Free energy of the repulsive lattice gas on the square lattice with second neighbours

The infinite square lattice with second neighbours has a site at each integer (x,y). Sites that differ by (1,0) or (0,1) share a bond of type 1, and those that differ by (1,−1) or (1,1) share a bond of type 2. Each site holds n = 0 or 1 particles. The Boltzmann weight has a factor (2/3)^(nᵢnⱼ) for each bond of type 1, (3/4)^(nᵢnⱼ) for each bond of type 2 and 2^nᵢ for each site. Bound κ = lim Z^(1/N), where Z sums these weights on a rectangle of N sites with free boundaries. The free energy per site is −kT ln κ.

Bounds are rounded outwards (lower ones down, upper ones up). Gaps and percentages come from the printed numbers.

Let λₙ and μₙ be the growth factors of Z per row on an open strip and on a cylinder, with rows of n sites. Building Z column by column instead uses a matrix S that is symmetric, because the weights are mirror symmetric. Rayleigh's principle for S, with half of a strip as trial vector, gives κ^(n−m) ≥ λₙ/λₘ for odd m < n, and tr Sⁿ gives κⁿ ≤ μₙ for even n (Calkin–Wilf).

Each growth factor is the top eigenvalue of a transfer matrix T. Rows equivalent under spatial symmetry form one class. Entry (i, j) sums the weights of all rows of class j that can follow one of class i.

Strip of 1, on 0, 1: 3T = [3 6; 3 4], so λ₁ = (7 + √73)/6 ≈ 2.5907.
Strip of 2, on 00, 01, 11: 6T = [6 24 16; 6 17 8; 6 12 4] has the characteristic factor x³ − 27x² − 142x + 72, so λ₂ ≈ 5.2405.
Cylinder of 2, joined both ways round, on 00, 01, 11: 72T = [72 288 128; 72 177 48; 72 108 18] maps (32, 21, 15) to (10272, 6741, 4842), so 10272/32 ≤ 72μ₂ ≤ 4842/15. Numerically, μ₂ ≈ 4.4615.
Strip of 3, on 000, 001, 010, 011, 101, 111: 72T = [72 288 144 384 288 256; 72 240 108 240 192 128; 72 216 96 192 162 96; 72 180 72 120 108 48; 72 192 81 144 128 64; 72 144 54 72 72 24] maps (19, 14, 12, 9, 10, 7) to (15256, 11000, 9564, 7248, 8052, 5568), so 11000/14 ≤ 72λ₃ ≤ 7248/9. Numerically, λ₃ ≈ 11.070.
Cylinder of 3, on 000, 001, 011, 111: 216T = [216 1296 1728 512; 216 936 900 192; 216 675 468 72; 216 486 243 27] maps (34, 22, 15, 11) to (67408, 43548, 30006, 21978), so 43548/22 ≤ 216μ₃ ≤ 30006/15. Numerically, μ₃ ≈ 9.1995.
Strip of 4, on 0000, 0001, 0010, 0011, 0101, 0110, 0111, 1001, 1011, 1111: 432T = [432 1728 1728 2304 3456 1152 3072 1728 4608 2048; 432 1440 1512 1728 2448 864 1920 1152 2688 1024; 432 1512 1224 1440 2124 576 1344 1296 2448 768; 432 1296 1080 1152 1512 432 864 864 1440 384; 432 1224 1062 1008 1497 432 816 864 1416 384; 432 1296 864 864 1296 288 576 972 1296 288; 432 1080 756 648 918 216 360 648 756 144; 432 1152 1296 1152 1728 648 1152 768 1536 512; 432 1008 918 720 1062 324 504 576 816 192; 432 864 648 432 648 162 216 432 432 72] maps (52, 37, 33, 25, 24, 22, 17, 27, 18, 13) to (517760, 372040, 330336, 249576, 241110, 221076, 169452, 267008, 181974, 129780), so 267008/27 ≤ 432λ₄ ≤ 181974/18. Numerically, λ₄ ≈ 23.181.
Cylinder of 4, on 0000, 0001, 0011, 0101, 0111, 1111: 5184T = [5184 41472 55296 41472 73728 16384; 5184 32832 34560 25488 35712 6144; 5184 25920 21600 15552 17280 2304; 5184 25488 20736 15777 16992 2304; 5184 20088 12960 9558 8208 864; 5184 15552 7776 5832 3888 324] maps (23, 15, 10, 10, 7, 5) to (2307008, 1492896, 1012032, 997146, 707508, 517428), so 1492896/15 ≤ 5184μ₄ ≤ 517428/5. Numerically, μ₄ ≈ 19.345.

Each eigenvalue lies between a Rayleigh quotient and the largest ratio (Tv)ᵢ/vᵢ of a positive vector (Collatz–Wielandt), and what follows uses those enclosures unrounded, or the exact values. The table takes the best m, and gives the least gap so far in ln κ over the estimated entropy, Δ ≈ 0.663 per site.
n | m | κ ≥ | κ ≤ | gap/Δ | time
2 | 1 | 2.0228 | 2.1123 | 6.5% | <0.01 s
3 | 1 | 2.0671 | – | 3.3% | <0.01 s
4 | 3 | 2.0939 | 2.0973 | 0.24% | <0.01 s
5 | 3 | 2.0957 | – | 0.12% | <0.01 s
6 | 5 | 2.09688 | 2.09701 | 0.0094% | <0.01 s
7 | 5 | 2.096951 | – | 0.0042% | <0.01 s
8 | 7 | 2.0969934 | 2.0969982 | 0.00035% | <0.01 s
9 | 7 | 2.0969961 | – | 0.00015% | <0.01 s
10 | 9 | 2.09699782 | 2.09699801 | 1.4×10⁻⁵% | 0.01 s
11 | 9 | 2.096997931 | – | 5.7×10⁻⁶% | <0.01 s
12 | 11 | 2.0969979962 | 2.0969980033 | 5.1×10⁻⁷% | 0.04 s

Parity matters here: λ₃/λ₂ = 2.112 exceeds κ and μ₃^(1/3) = 2.0953 is below κ. In ln κ, the row n = 4 lies 0.22% of Δ below the best lower bound and 0.022% above the best upper one, whereas the naive λ₄^(1/4) = 2.194 lies 6.8% above the upper.

Altogether 0.7405067963 ≤ ln κ ≤ 0.7405067998. Averaging each interaction independently, like Pauling, gives κ ≈ 3 × (23/27)² × 64/81 = 1.7201, whose logarithm lies 30% of Δ below the lower bound.